A moment hierarchy for spins 3/2 on a truncated cuboctahedron

All 48 sites have spin s = 3/2. H = Σ J Sᵢ·Sⱼ over 72 bonds:
J = 1 on the path 1–2–…–48, 1–8, 1–10, 2–43, 3–44, 4–7, 5–24, 6–21, 9–14, 11–38, 12–37, 13–16, 15–20, 17–32, 18–31, 19–22, 23–26, 25–46, 27–30, 28–47, 29–34, 33–36, 35–40, 39–42, 41–48, 45–48
It has 7.9×10²⁸ states and 48 site symmetries. Enclose its ground-state energy E₀.

Bounds are rounded outwards (lower ones down, upper ones up). Gaps and percentages come from the printed bounds.

Luttinger–Tisza. The matrix J has det(x − J) = x⁴(x + 3)(x + 2)²(x + 1)⁴(x − 1)⁴(x − 2)²(x − 3)(x² + 2x − 2)³(x² − 2x − 2)³(x³ − x² − 4x + 2)³(x³ + x² − 4x − 2)³. Its lowest eigenvalue is −3, so J + μ ⪰ 0 for μ = 3. Then H + ½Σ μSᵢ² is a sum of squares, and E₀ ≥ −½Σ μ s(s+1) = −½(48×3×3.75) ≥ −270.00. With s² instead, unentangled states have ⟨H⟩ ≥ −162.00.

Or split H into solvable pieces and their symmetry images, and add up the minima. S(A) sums the spins on the sites A:
  0.5 S₁·S(2,8,10) ≥ −0.5×(3/2)×(9/2 + 1) = −4.125 [48 images]
Pairs in several pieces get their full J: 2×0.5 = 1 on 1–2, 1–8, 1–10 (and pairs equivalent by symmetry). So E₀ ≥ −48×4.125 = −198. Luttinger–Tisza's optimum would make 0.5 S₁·S(2,8,10) ≈ −5.6, below its minimum.

Matrix-product states of spin 0 keeping 10, 30, 100 and 300 multiplets (310 s) certify E₀ ≤ −179.01, −183.82, −185.92 and −186.69. From below, minimize ⟨H⟩ over moments that obey ⟨O†O⟩ ≥ 0 for O in a growing span of operators, and two commutator conditions that any ground state meets. Quadratics are Sᵢ·Sⱼ, Sᵢ×Sⱼ and the symmetric traceless tensors SᵢᵃSⱼᵇ (also with i = j). Gaps are relative to the best trial energy, −186.69:
  the identity and the 48 spins, which is Luttinger–Tisza with the best μ (33 moments, <0.1 s): E₀ ≥ −270.00, gap 45%
  + quadratics on the 72 bonds (342 moments, 0.3 s): E₀ ≥ −190.32, gap 1.9%
  + quadratics on 192 pairs within distance 2 (1407 moments, 6 s): E₀ ≥ −189.25, gap 1.4%
  + ⟨[H, Sᵢ·Sⱼ×Sₖ]⟩ = 0 on connected sites (1407 moments, 5 s): no gain at this precision
  + ⟨[O†, [H, O]]⟩ ≥ 0 on bonds (1407 moments, 6 s): no gain at this precision
So −3.943 ≤ E₀/48 ≤ −3.889. Entanglement gains at least −162 + 186.69 = 24.69, and the enclosure's width, 2.56, is 10% of that.

The quadratics gain 80.75 in reaching −189.25. That bound falls to −196.04 (8% of the gain lost) without Sᵢ·Sⱼ, falls to −238.33 (61% of the gain lost) without Sᵢ×Sⱼ and barely changes without the tensors.

Uncertified mean ⟨Sᵢ·Sⱼ⟩ in the last relaxation (trial state in brackets), for 336 of the 1128 pairs:
  distance 1: −2.59 (−2.53) on 24 pairs like 1–2, −2.65 (−2.63) on 24 pairs like 1–8, −2.64 (−2.61) on 24 pairs like 1–10
  distance 2: 1.97 (1.98) on 48 pairs like 1–3, 2.12 (2.13) on 24 pairs like 1–9, 1.95 (1.95) on 48 pairs like 1–11
  distance 3: −1.93 (−1.92) on 24 pairs like 1–4
  distance 4: 1.87 (1.80) on 48 pairs like 1–5
  distance 5: −1.82 (−1.76) on 24 pairs like 1–16
  distance 6: 1.77 (1.71) on 48 pairs like 1–17
The pieces' gap of 6.1% arises as the trial state's unrounded correlations give 0.5 S₁·S(2,8,10) ≈ −3.89 against −4.125.

With ⟨H⟩ at most the trial energy, quadratics and commutators certify that in any ground state ⟨Sᵢ·Sⱼ⟩, averaged over the 24 pairs like 1–2, is in [−2.77, −2.27], below the unentangled limit −2.25. Likewise S(S+1) ≤ 57.6, so the total spin is at most 7. As no loop is frustrated, Lieb–Mattis does better, and gives exactly 0.